The order of the low levels of LiHeH⁴⁺ (line with spacings R and 3R/2, R = 1.25 bohr)

Two electrons move in the continuum around fixed nuclei: Li, He and H lie on a line in that order, with spacings R and 3R/2, where R = 1.25. In atomic units Ĥ = h₁ + h₂ + 1/r₁₂, with h = −∇²/2 − 3/r_Li − 2/r_He − 1/r_H. Energies omit the nuclear repulsion, 6/1.25 + 2/1.875 + 3/3.125 ≈ 6.827. The point group is C∞v, of whose rotations about the z axis only multiples of 45° are used to sort the states. Levels are numbered 1¹Σ⁺, 2¹Σ⁺, … in each sector. How much of their order can be proved?

Bounds are rounded outwards (lower ones down, upper ones up). Gaps come from the printed numbers.

The states of h below −0.84 are counted by the eigenvalues above 1 of its Birman–Schwinger kernel. Expanding that in 1950 Sturmians, with a bound on the rest, shows that eigenvalue number 31 is at most 0.977, so there are only 30: 10×σ + 6×π + 3×δ + φ. Gaussian orbitals |i⟩ approximate those, and 3×σ + 2×π more allow for correlation. Bounds on their residuals prove h ≥ Σ eᵢ|i⟩⟨i| − 0.84(1 − P), where P projects on all 37. These are the main ones used below, with their radius about the centre of charge, their mean inverse distance from each kind of centre (which shows where they sit) and their e:

orbital | √⟨r²⟩ | ⟨1/r_Li⟩ | ⟨1/r_He⟩ | ⟨1/r_H⟩ | e
1σ | 1.02 | 2.85 | 0.94 | 0.34 | −6.515
2σ | 0.881 | 1.08 | 2.09 | 0.51 | −4.535
1π | 1.48 | 0.86 | 0.78 | 0.37 | −2.779
3σ | 2.04 | 0.52 | 0.72 | 0.98 | −2.517
4σ | 2.1 | 0.81 | 0.54 | 0.44 | −2.280

Without repulsion a configuration has its bare energy, the sum of its e. A state with an electron outside P is only known to lie above −6.515 − 0.84 = −7.355, a ceiling on every bound from these orbitals. Bazley's projection restores part of the repulsion: by Cauchy–Schwarz, 1/r₁₂ is at least the operator that is (Q r₁₂ Q)⁻¹ on a set Q of configurations and 0 elsewhere, so that replacement lowers every level. Here Q holds all 1369 products, and the true Ĥ in the same space gives upper bounds (26 s). Each gap is relative to the level's distance below the one-electron ion at −6.513.

level | leading configuration (uncertified) | its bare energy | lower | upper | gap
1¹Σ⁺ | (1σ)² 93% | −6.515 − 6.515 = −13.030 | −11.561 | −11.444 | 2.4%
1³Σ⁺ | 1σ 2σ 99% | −6.515 − 4.535 = −11.050 | −10.298 | −10.279 | 0.50%
2¹Σ⁺ | 1σ 2σ 91% | −6.515 − 4.535 = −11.050 | −10.020 | −9.917 | 3.0%
2³Σ⁺ | 1σ 3σ 93% | −6.515 − 2.517 = −9.032 | −8.589 | −8.579 | 0.48%
1³Π | 1σ 1π 96% | −6.515 − 2.779 = −9.294 | −8.589 | −8.571 | 0.87%
3¹Σ⁺ | 1σ 3σ 90% | −6.515 − 2.517 = −9.032 | −8.561 | −8.540 | 1.0%
1¹Π | 1σ 1π 92% | −6.515 − 2.779 = −9.294 | −8.523 | −8.487 | 1.8%
3³Σ⁺ | 1σ 4σ 93% | −6.515 − 2.280 = −8.795 | −8.219 | −8.203 | 0.95%
4¹Σ⁺ | 1σ 4σ 83% | −6.515 − 2.280 = −8.795 | −8.162 | −8.121 | 2.5%
5¹Σ⁺ | (2σ)² 60% | −4.535 − 4.535 = −9.070 | −7.983 | −7.892 | 6.6%

The same calculation puts every other level at −7.876 or above, so exactly 5·1 + 1·2 + 3·3 + 1·6 = 22 states lie lower, counting each level's spin and spatial degeneracy. The proved order is 1¹Σ⁺ < 1³Σ⁺ < 2¹Σ⁺ < {2³Σ⁺, 1³Π} < 3¹Σ⁺ < 1¹Π < 3³Σ⁺ < 4¹Σ⁺ < 5¹Σ⁺, with overlapping enclosures in braces. Repulsion puts 4¹Σ⁺ below 5¹Σ⁺, although 1σ 4σ starts 0.275 above (2σ)².

Separate Temple–Lehmann bounds with correlated Gaussians narrow 1¹Σ⁺ to [−11.4531531, −11.4531326], 1³Σ⁺ to [−10.2808852, −10.2808542], 2¹Σ⁺ to [−9.92823, −9.92800] and 1³Π to [−8.574331, −8.573607]. That sharpens the order to 1¹Σ⁺ < 1³Σ⁺ < 2¹Σ⁺ < 2³Σ⁺ < 1³Π < 3¹Σ⁺ < 1¹Π < 3³Σ⁺ < 4¹Σ⁺ < 5¹Σ⁺.

Where one configuration makes up at least half of both a triplet and a singlet of the same symmetry, the best of these enclosures test Hund's rule. The means are those of the pure configuration in each spin:

configuration | levels | ⟨r₁₂⟩ | ⟨1/r₁₂⟩ | singlet − triplet | lower level
1σ 2σ | 1³Σ⁺, 2¹Σ⁺ | 1.44, 1.21 | 0.784, 1.15 | [0.3526242, 0.3528852] | triplet
1σ 3σ | 2³Σ⁺, 3¹Σ⁺ | 2.49, 2.46 | 0.492, 0.553 | [0.018, 0.049] | triplet
1σ 1π | 1³Π, 1¹Π | 1.54, 1.43 | 0.766, 0.909 | [0.050607, 0.087331] | triplet
1σ 4σ | 3³Σ⁺, 4¹Σ⁺ | 1.95, 1.93 | 0.611, 0.737 | [0.041, 0.098] | triplet